Anticommuting sets for the cluster model in a field on an infinite decorated chain of three sites per cell

Each site has a spin ½ with Pauli matrices X, Y, Z, and a string is a product of these. H is the sum of h over all shifts of the site numbers by multiples of 3. Enclose the ground-state energy per cell, e₀, for
  (a) h = −2X₁Z₂ − 2Z₁X₂Z₃ − Z₃Z₅X₆Z₉ − Y₁ − Y₂ − Y₃
  (b) h = −2X₁Z₂ − 2Z₁X₂Z₃ − 2Z₃Z₅X₆Z₉ − 3Y₁ − Y₂ − 3Y₃
  (c) h = −2X₁Z₂ − 2Z₁X₂Z₃ − 3Z₃Z₅X₆Z₉ − 2Y₁ − 3Y₂ − Y₃

Bounds are rounded outwards (lower ones down, upper ones up). Percentages come from the rounded numbers as printed.

(a) Giving each term its own lowest eigenvalue, e₀ ≥ −8. After averaging the state over shifts, a string and its shifts have the same mean. These terms anticommute:
  X₁Z₂ with Y₁, Y₂
  Z₁X₂Z₃ with Y₁, Y₂, Y₃
  Z₃Z₅X₆Z₉ with Y₃, Y₅, Y₆, Y₉
A sum Σ aP of mutually anticommuting strings squares to Σ a², so it is at least −√(Σ a²). Splitting the terms into such groups,
  −Y₁ − 2X₁Z₂ ≥ −√(1 + 4) = −√5
  −Y₂ − 2Z₁X₂Z₃ ≥ −√(1 + 4) = −√5
  −Y₃ − Z₃Z₅X₆Z₉ ≥ −√(1 + 1) = −√2
and e₀ ≥ −√2 − 2√5 ≥ −5.8864.

Putting a = ⟨P⟩ gives Σ⟨P⟩² ≤ 1 on any such set. These inequalities can be added with weights, even where the sets overlap. The weighted sets
  1 × {X₁Z₂, Y₁}
  5 × {X₁Z₂, Y₂}
  4 × {Z₁X₂Z₃, Y₁}
  2 × {Z₁X₂Z₃, Y₃}
  3 × {Z₃Z₅X₆Z₉, Y₃}
add up to 6⟨X₁Z₂⟩² + 6⟨Z₁X₂Z₃⟩² + 3⟨Z₃Z₅X₆Z₉⟩² + 5⟨Y₁⟩² + 5⟨Y₂⟩² + 5⟨Y₃⟩² ≤ 15. By Cauchy–Schwarz, with each squared coupling divided by its coefficient in that sum,
  ⟨h⟩² ≤ 15·(4/6 + 4/6 + 1/3 + 1/5 + 1/5 + 1/5) = 34,
so e₀ ≥ −√34 ≥ −5.8310.

For an upper bound, take these blocks side by side (unnormalized, with Z = 1 on ↑), repeated every six sites:
  (6 − 4i)|↑↑↑⟩ + (6 − i)|↑↑↓⟩ + 7|↑↓↑⟩ + (−5 + 3i)|↑↓↓⟩ + (6 − i)|↓↑↑⟩ + 4|↓↑↓⟩ + (−6 + 3i)|↓↓↑⟩ + (3 − 3i)|↓↓↓⟩ on sites 1, 2 and 3, with ⟨Y₁⟩ = 49/144, ⟨Y₂⟩ = 41/144, ⟨Y₃⟩ = 13/36, ⟨Z₃⟩ = 13/48, ⟨X₁Z₂⟩ = 65/72, ⟨Z₂X₃⟩ = ⟨Z₁X₂Z₃⟩ = 7/8
  7|↑↑↑⟩ + i|↑↑↓⟩ + (6 + 3i)|↑↓↑⟩ + (−1 + i)|↑↓↓⟩ + (6 + 3i)|↓↑↑⟩ + (−1 + i)|↓↑↓⟩ − 7|↓↓↑⟩ − i|↓↓↓⟩ on sites 4, 5 and 6, with ⟨Y₄⟩ = ⟨Y₅⟩ = 44/97, ⟨Y₆⟩ = 32/97, ⟨Z₆⟩ = 91/97, ⟨X₄Z₅⟩ = 86/97, ⟨Z₅X₆⟩ = 0, ⟨Z₄X₅Z₆⟩ = 82/97
A term's mean is the product of its parts' means in the blocks. The terms of h and of its shift by 3 give e₀ ≤ [−2·(65/72) − 2·(7/8) − 49/144 − 41/144 − 13/36 − 2·(86/97) − 2·(82/97) − (91/97)·(7/8)·(91/97) − 44/97 − 44/97 − 32/97]/2 ≤ −5.0063.

Hence −5.8310 ≤ e₀ ≤ −5.0063, a gap of 16% of the trial energy's depth below the spectrum's mean (at 0). A ring of 12 sites gives −5.355 (uncertified).

(b) Term by term, e₀ ≥ −13. Grouping the terms,
  −3Y₁ − 2X₁Z₂ ≥ −√(9 + 4) = −√13
  −Y₂ − 2Z₁X₂Z₃ ≥ −√(1 + 4) = −√5
  −3Y₃ − 2Z₃Z₅X₆Z₉ ≥ −√(9 + 4) = −√13
and e₀ ≥ −√5 − 2√13 ≥ −9.4472.

The weighted sets
  4 × {X₁Z₂, Y₁}
  3 × {X₁Z₂, Y₂}
  5 × {Z₁X₂Z₃, Y₁}
  2 × {Z₁X₂Z₃, Y₃}
  7 × {Z₃Z₅X₆Z₉, Y₃}
add up to 7⟨X₁Z₂⟩² + 7⟨Z₁X₂Z₃⟩² + 7⟨Z₃Z₅X₆Z₉⟩² + 9⟨Y₁⟩² + 3⟨Y₂⟩² + 9⟨Y₃⟩² ≤ 21. By Cauchy–Schwarz,
  ⟨h⟩² ≤ 21·(4/7 + 4/7 + 4/7 + 9/9 + 1/3 + 9/9) = 85,
so e₀ ≥ −√85 ≥ −9.2196.

For an upper bound, start from the state with Y₁ = Y₂ = Y₃ = 1, repeated every three sites. With c = cos θ and s = sin θ, U = exp(iθG/2) has U†PU = cP + i·sPG if P anticommutes with G. Apply U, with all its repeats, in turn for
  G = Z₁Z₂, c₁ = 15/17, s₁ = 8/17
  G = Z₁X₂X₃, c₂ = 24/25, s₂ = −7/25
  G = Z₃Z₅Z₆Z₉, c₃ = 40/41, s₃ = 9/41
Only products of the fixed strings have nonzero means in the starting state, so ⟨X₁Z₂⟩ = s₁ = 8/17, ⟨Z₁X₂Z₃⟩ = −s₂c₃ = 56/205, ⟨Z₃Z₅X₆Z₉⟩ = c₂c₃²s₃ = 13824/68921, ⟨Y₁⟩ = c₁c₂ = 72/85, ⟨Y₂⟩ = c₁c₂c₃ = 576/697, ⟨Y₃⟩ = c₂c₃³ = 61440/68921. This gives ⟨h⟩ = −2·(8/17) − 2·(56/205) − 2·(13824/68921) − 3·(72/85) − 576/697 − 3·(61440/68921) ≤ −7.9306.

Hence −9.2196 ≤ e₀ ≤ −7.9306, a gap of 16% of the trial energy's depth below the spectrum's mean (at 0). A ring of 12 sites gives −8.073.

(c) Term by term, e₀ ≥ −13. Grouping the terms,
  −2Y₁ − 2X₁Z₂ ≥ −√(4 + 4) = −2√2
  −2Z₁X₂Z₃ − Y₃ ≥ −√(4 + 1) = −√5
  −3Y₅ − 3Z₃Z₅X₆Z₉ ≥ −√(9 + 9) = −3√2
and e₀ ≥ −5√2 − √5 ≥ −9.3072.

The weighted sets
  1 × {X₁Z₂, Y₁}
  4 × {X₁Z₂, Y₂}
  5 × {Z₁X₂Z₃, Y₁}
  3 × {Z₃Z₅X₆Z₉, Y₃}
  5 × {Z₃Z₅X₆Z₉, Y₅}
add up to 5⟨X₁Z₂⟩² + 5⟨Z₁X₂Z₃⟩² + 8⟨Z₃Z₅X₆Z₉⟩² + 6⟨Y₁⟩² + 9⟨Y₂⟩² + 3⟨Y₃⟩² ≤ 18. By Cauchy–Schwarz,
  ⟨h⟩² ≤ 18·(4/5 + 4/5 + 9/8 + 4/6 + 9/9 + 1/3) = 1701/20,
so e₀ ≥ −9.2223.

For an upper bound, start from the state with Y₁ = Y₂ = Y₃ = 1, repeated every three sites. Apply U, with all its repeats, in turn for
  G = Z₃X₅X₆Z₉, c₁ = 15/17, s₁ = −8/17
  G = Z₁Z₂, c₂ = 12/13, s₂ = 5/13
  G = X₁X₂Z₃, c₃ = 24/25, s₃ = −7/25
Then ⟨X₁Z₂⟩ = s₂c₃ = 24/65, ⟨Z₁X₂Z₃⟩ = −c₂s₃ = 84/325, ⟨Z₃Z₅X₆Z₉⟩ = −s₁ = 8/17, ⟨Y₁⟩ = c₂c₃ = 288/325, ⟨Y₂⟩ = c₁c₂c₃ = 864/1105, ⟨Y₃⟩ = c₁³c₃ = 3240/4913. This gives ⟨h⟩ = −2·(24/65) − 2·(84/325) − 3·(8/17) − 2·(288/325) − 3·(864/1105) − 3240/4913 ≤ −7.4446.

Hence −9.2223 ≤ e₀ ≤ −7.4446, a gap of 24% of the trial energy's depth below the spectrum's mean (at 0). A ring of 12 sites gives −8.277.